Second-order bounds on the electric field gradient at O1 in isoxazole

Isoxazole, C₃H₃NO, is the planar ring O–N–CH–CH–CH, numbered 1 to 5 in that order. The ring atoms lie on a circle in the yz plane, with z pointing from its centre to O1 and numbers increasing from +z towards +y, and outside bonds are radial. It has O1–N2 = 1.38, N2–C3 = 1.31, C3–C4 = 1.43, C4–C5 = 1.37, C5–O1 = 1.33 and C–H = 1.09 Å. Ĥ is the Coulomb Hamiltonian of 6 π electrons (30 more are frozen) in 5 orbitals: π₁² π₂² π₃² of Hartree–Fock (RHF) in cc-pVDZ, and the 2 virtual π combinations closest to the STO-3G space. Its rounded integrals define a finite-basis problem, not the continuum one. Energies are in Eh, with totals counted from E(RHF) = −244.600 Eh. The Fock levels are π₁ −0.661 (57% on O1), π₂ −0.429 (40% on C3), π₃ −0.363 (37% on C4), π₄ 0.211 (32% on C5) and π₅ 0.331 (38% on C4). Percentages are uncertified weights of orbitals on atoms and, below, of vectors in excitations i → a of the RHF determinant (only the largest are listed).

ψ is the lowest of 50 ¹A′ states (in Cs), and A is the electric field gradient at O1, Σq(3x² − r²)/r⁵ over all other charges q, about that nucleus (in a.u.). Operators are projected on these states. Enclose ⟨A⟩ in ψ with a width quadratic in the error of the trial states φ: the normalized Møller–Plesset wavefunctions through a given order. A sharp floor under the second level may be used. Bounds are rounded outwards. Widths are taken from the printed bounds; other table entries, intermediate steps and diagnostics use unrounded values.

As exceptions, shares of the width and ratios quoted in the text come from the printed numbers. The bound s on the sine of φ's angle to ψ is rounded up.

The one-electron matrix of A has the rounded eigenvalues −3.892, 0.009, 0.01, 0.019, 0.026, and the nuclei and frozen electrons add 4.802. Filling the unrounded ones from either end with 3 pairs gives A₋ = −2.95 ≤ A ≤ A₊ = 4.92. The second ¹A′ level (29% π₂ → π₄), rounded down, is β = 0.260. A verified Cholesky factorization of Ĥ − β plus a rank-one term proves that only ψ lies below it (this step needs the whole matrix, and is not timed below). Let E and a be the means in φ, r = (Ĥ − E)φ, σ = ‖r‖ and f = (A − a)φ. By Temple and Eckart, the sine of φ's angle to ψ is at most s = σ/√(σ² + (β − E)²).

For x ⊥ φ, subtracting [Ĥ, |x⟩⟨φ| − |φ⟩⟨x|] from A leaves ⟨A⟩ unchanged since ψ is an eigenstate (the hypervirial theorem). In φ, the mean becomes a′ = a − 2⟨r, x⟩ and the spread ρ = ‖f − Kx‖, where K is Ĥ − E projected off φ. Splitting ψ along and across φ then puts ⟨A⟩ between a′ ∓ 2sρ + s²(A∓ − a′ ∓ 2σ‖x‖), and solving Kx ≈ f removes the term linear in s.

Order 4 has E = −0.0528 and σ = 0.01119, so s = 0.01119/√(0.01119² + 0.3128²) ≈ 0.0358. It has a = −1.1830, ‖f‖ = 2.183 and ⟨r, f⟩ = 0.00487. On f, K has mean 0.52033 and root mean square 0.54733, so the best multiple is x = (0.52033/0.54733²) f = 1.74 f, with ρ = 2.183×√(1 − (0.52033/0.54733)²) ≈ 0.677. With x minimizing ρ among m vectors f, Kf, …:
m | ms | ρ | ‖x‖ | a′ | 2sρ | lower | upper
0 | – | 2.18 | 0 | −1.1830 | 0.156 | −1.35 | −1.01
1 | 0.7 | 0.677 | 3.79 | −1.1999 | 0.0484 | −1.26 | −1.14
2 | 2 | 0.300 | 4.35 | −1.2053 | 0.0215 | −1.230 | −1.175
4 | 3 | 0.0834 | 4.62 | −1.2086 | 0.00596 | −1.217 | −1.194
8 | 5 | 0.00375 | 4.67 | −1.2083 | 0.000268 | −1.211 | −1.200
16 | 7 | 2.95×10⁻⁶ | 4.67 | −1.2083 | 2.11×10⁻⁷ | −1.211 | −1.200

At m = 8 the bounds are −1.2083 − 0.000268 − 0.00128×(1.742 + 0.10) and −1.2083 + 0.000268 + 0.00128×(6.128 + 0.10). The two terms in ρ are then 4.9% of the width, against 92% at m = 0. The last x is 39% π₂ → π₄, 39% π₁ → π₄ and 7.8% π₃ → π₄, and its largest contributions to a′ − a are −0.0056 (π₁ → π₄), −0.0032 (π₃ → π₄) and −0.0021 (π₃² → π₄ π₅).

Diagonalization gives −1.208431, from which these errors are counted. Each row uses the first m within 15% of its best width, and the last column divides its width by 0.0421, the distance from RHF's −1.1663 to the uncertified true −1.2084 (A₋ or A₊ marks a bound no better than that):
φ | dimension | σ | s | error of a | of the last a′ | width at m = 0 | m used | lower | upper | relative width
RHF | 1 | 0.209 | 0.628 | 0.042 | 0.043 | 7.2 | 4 | A₋ | 2.4 | 130
order 1 | 28 | 0.0866 | 0.276 | 0.037 | 0.015 | 3.2 | 8 | −1.40 | −0.66 | 18
order 2 | 50 | 0.0424 | 0.136 | 0.051 | 0.0035 | 1.4 | 8 | −1.25 | −1.08 | 4.0
order 3 | 50 | 0.0218 | 0.0697 | 0.040 | 0.00079 | 0.66 | 8 | −1.218 | −1.176 | 1.0
order 4 | 50 | 0.0112 | 0.0358 | 0.025 | 0.00016 | 0.34 | 8 | −1.211 | −1.200 | 0.26
order 6 | 50 | 0.00277 | 0.00885 | 0.0072 | 7.2×10⁻⁶ | 0.078 | 16 | −1.20857 | −1.20794 | 0.015
order 8 | 50 | 0.000599 | 0.00192 | 0.0012 | 4.4×10⁻⁷ | 0.018 | 16 | −1.208438 | −1.208408 | 0.00071

From order 1 to order 8, s falls 140-fold, the plain width 180-fold and the corrected one 25000-fold. The RHF value, −1.1662999, is first excluded by order 3, and order 8 proves that correlation in this space lowers ⟨A⟩ by 0.042108 to 0.042139 a.u. ⟨A⟩ is negative, as order 1 is the first to prove. Of the uncertified shift, −0.0421, changes of occupation (chiefly π₁ −0.013, π₂ −0.052, π₃ −0.069, π₄ +0.083 and π₅ +0.051) supply 0.0119. The other −0.0540 is off-diagonal, A_pq times the density matrix, with its largest terms from π₁–π₂ (2×1.41×(−0.0154) ≈ −0.043), π₃–π₄ (2×0.247×(−0.0399) ≈ −0.020) and π₁–π₄ (2×1.28×0.00515 ≈ 0.013).